Two-sided bounds on the ionization energies of S₃

S₃ lies in the yz plane, with z pointing from S along the bisector of its two equal bonds. It has S–S′ = 1.95 Å and ∠S′SS′ = 118°. Ĥ is the Coulomb Hamiltonian of 14 electrons (34 more are frozen) in 10 orbitals: 9a₁² 7b₂² 10a₁² 3b₁² 8b₂² 11a₁² 2a₂² of Hartree–Fock (RHF) in cc-pVDZ, and the 3 virtual combinations closest to the STO-3G space. Its rounded integrals define a finite-basis problem, not the continuum one. Energies are in eV, with totals counted from E(RHF) = −1192.537 Eh. The Fock levels are 9a₁ −21.30 (67% on S′), 7b₂ −15.37 (67% on S′), 10a₁ −15.00 (56% on S), 3b₁ −14.21 (60% on S), 8b₂ −10.44 (100% on S′), 11a₁ −10.36 (86% on S′), 2a₂ −9.73 (100% on S′), 4b₁ −0.17 (60% on S′), 12a₁ 5.98 (63% on S′) and 9b₂ 8.23 (52% on S′). Percentages are uncertified weights of orbitals on sets of like atoms and, below, of vectors in excitations i → a of the RHF determinant (only the largest are listed).

ψ is the lowest of 1294 ¹A₁ states (in C₂v). Bound the vertical ionization energies I₁ ≤ I₂ ≤ …, counted within each symmetry, to ²A₂, ²A₁ and ²B₂ states of S₃⁺ in the same orbitals, with trial spaces of up to n + 1 holes and n particles (1h, 2h1p, …) and sharp floors under higher levels. Bounds are rounded outwards. Widths are taken from the printed bounds; other table entries, intermediate steps and diagnostics use unrounded values.

As exceptions, the intervals for I + ε and comparisons between bounds come from the printed numbers. In the tables, the Ritz value θ₁ is an upper bound, and so is rounded up.

A converged Temple bound fixes ψ's energy at −2.4278. Counted from there, Ritz values θ_j are upper bounds on I_j. Let W be the Gram matrix of their residuals, with W₁₁ = σ₁². Let β_m be level m + 1, rounded down after an untimed diagonalization and proved by a Cholesky factorization, so that I_(m+1) ≥ β_m. If θ_m < β_m, the eigenvalues of the m×m matrix θ_j δ_jk − W_jk/√((β_m − θ_j)(β_m − θ_k)) are lower bounds on I₁ to I_m (Lehmann; Temple for m = 1).

²A₂ has 3432 states, beginning with 87% 2a₂ hole, 87% 8b₂ 11a₁ → 4b₁, 68% 8b₂ 11a₁ → 4b₁ and 50% 10a₁ 8b₂ → 4b₁, and β₁ = 11.60, β₂ = 12.99 and β₃ = 15.41. The bare 2a₂ hole has θ = 9.725 + 2.428, and 21% of its variance is from 2h1p terms; its largest part is 13% 7b₂ 3b₁ 2a₂ → 4b₁ 9b₂. At 4h3p, θ₁ = 9.591, θ₂ = 11.707, W₁₁ = 3.520, W₂₂ = 4.501 and |W₁₂| = 0.006983. Temple gives I₁ ≥ 9.591 − 3.520/(11.60 − 9.591) ≈ 7.83. For m = 2 the diagonal is 9.591 − 3.520/3.399 = 8.56 and 11.707 − 4.501/1.283 = 8.20, and the coupling 0.006983/√(3.399×1.283) = 0.00334, so I₁ ≥ 8.19 and I₂ ≥ 8.55.
space | size | ms | θ₁ | σ₁ | I₁ ≥ (m = 1) | I₁ ≥ (m = 2) | I₁ ≥ (m = 3) | I₂ without β₁
1h | 1 | 12 | 12.16 | 7.93 | – | – | – | –
2h1p | 35 | 39 | 11.30 | 7.11 | −155 | – | – | ≤ 13.63
3h2p | 310 | 59 | 9.71 | 2.75 | 5.71 | −41.90 | −2.35 | [7.40, 12.52]
4h3p | 1178 | 390 | 9.60 | 1.88 | 7.83 | 8.19 | 8.98 | [10.49, 11.71]
5h4p | 2442 | 3800 | 9.523 | 0.409 | 9.441 | 9.474 | 9.493 | [11.44, 11.62]
6h5p | 3242 | 8100 | 9.5203 | 0.196 | 9.5016 | 9.5090 | 9.5136 | [11.587, 11.604]
At 4h3p, m = 3 is 2.9 times as tight as Temple. At 3h2p, m = 2 is 13 times looser than Temple.

²A₁ has 3498 states, beginning with 81% 11a₁ hole, 77% 8b₂ 2a₂ → 4b₁, 53% 10a₁ hole and 27% 8b₂ 2a₂ → 4b₁, and β₁ = 12.09, β₂ = 12.86 and β₃ = 14.31. The bare 11a₁ hole has θ = 10.358 + 2.428, and 31% of its variance is from 2h1p terms; its largest part is 9.8% 7b₂ 3b₁ 11a₁ → 4b₁ 9b₂. At 3h2p, Temple gives I₁ ≥ 9.526 − 3.460²/(12.09 − 9.526) ≈ 4.85.
space | size | ms | θ₁ | σ₁ | I₁ ≥ (m = 1) | I₁ ≥ (m = 2) | I₁ ≥ (m = 3) | I₃ without β₂
1h | 3 | 34 | 12.79 | 9.24 | – | – | – | ≤ 23.74
2h1p | 42 | 35 | 11.19 | 7.23 | −46.66 | – | – | ≤ 15.17
3h2p | 325 | 39 | 9.53 | 3.46 | 4.85 | – | −5.31 | [7.06, 13.34]
4h3p | 1202 | 260 | 9.29 | 2.04 | 7.79 | 7.33 | 8.42 | [10.60, 13.00]
5h4p | 2482 | 2900 | 9.199 | 0.577 | 9.083 | 9.106 | 9.133 | [12.56, 12.87]
6h5p | 3296 | 7700 | 9.1934 | 0.199 | 9.1796 | 9.1825 | 9.1855 | [12.823, 12.863]
At 5h4p, m = 3 is 1.8 times as tight as Temple. At 3h2p, m = 3 is 3.2 times looser than Temple.

²B₂ has 3488 states, beginning with 81% 8b₂ hole, 81% 11a₁ 2a₂ → 4b₁, 48% 11a₁ 2a₂ → 4b₁ and 41% 3b₁ 8b₂ → 4b₁, and β₁ = 11.91, β₂ = 13.57 and β₃ = 14.42. The bare 8b₂ hole has θ = 10.440 + 2.428, and 29% of its variance is from 2h1p terms; its largest part is 9.8% 7b₂ 3b₁ 8b₂ → 4b₁ 9b₂. At 3h2p, Temple gives I₁ ≥ 9.587 − 3.510²/(11.91 − 9.587) ≈ 4.28.
space | size | ms | θ₁ | σ₁ | I₁ ≥ (m = 1) | I₁ ≥ (m = 2) | I₁ ≥ (m = 3)
1h | 2 | 30 | 12.87 | 9.23 | – | – | –
2h1p | 41 | 47 | 11.24 | 7.28 | −66.82 | −976 | –
3h2p | 321 | 56 | 9.59 | 3.51 | 4.28 | −13.68 | −124
4h3p | 1198 | 410 | 9.34 | 2.07 | 7.66 | 8.31 | 6.09
5h4p | 2472 | 3800 | 9.245 | 0.585 | 9.116 | 9.165 | 9.177
6h5p | 3286 | 8900 | 9.2396 | 0.209 | 9.2231 | 9.2294 | 9.2310
At 6h5p, m = 3 is 1.9 times as tight as Temple. At 3h2p, m = 3 is 25 times looser than Temple.

The best bounds, including those from β, compare with Koopmans' theorem (ε is the Fock level, as rounded) as follows, for the distinct tabulated levels enclosed to within 2 eV:
state | largest part | I | width/I | Koopmans' −ε | I + ε
1 ²A₁ | 81% 11a₁ hole | [9.1855, 9.1934] | 0.086% | 10.36 | [−1.1745, −1.1666]
1 ²B₂ | 81% 8b₂ hole | [9.2310, 9.2396] | 0.093% | 10.44 | [−1.2090, −1.2004]
1 ²A₂ | 87% 2a₂ hole | [9.5136, 9.5203] | 0.070% | 9.73 | [−0.2164, −0.2097]
2 ²A₂ | 87% 8b₂ 11a₁ → 4b₁ | [11.60, 11.604] | 0.034% | – | –
3 ²A₁ | 53% 10a₁ hole | [12.86, 12.863] | 0.023% | 15.00 | [−2.140, −2.137]

So 1 ²A₁ lies at least 0.3202 eV below 1 ²A₂, against Koopmans' order.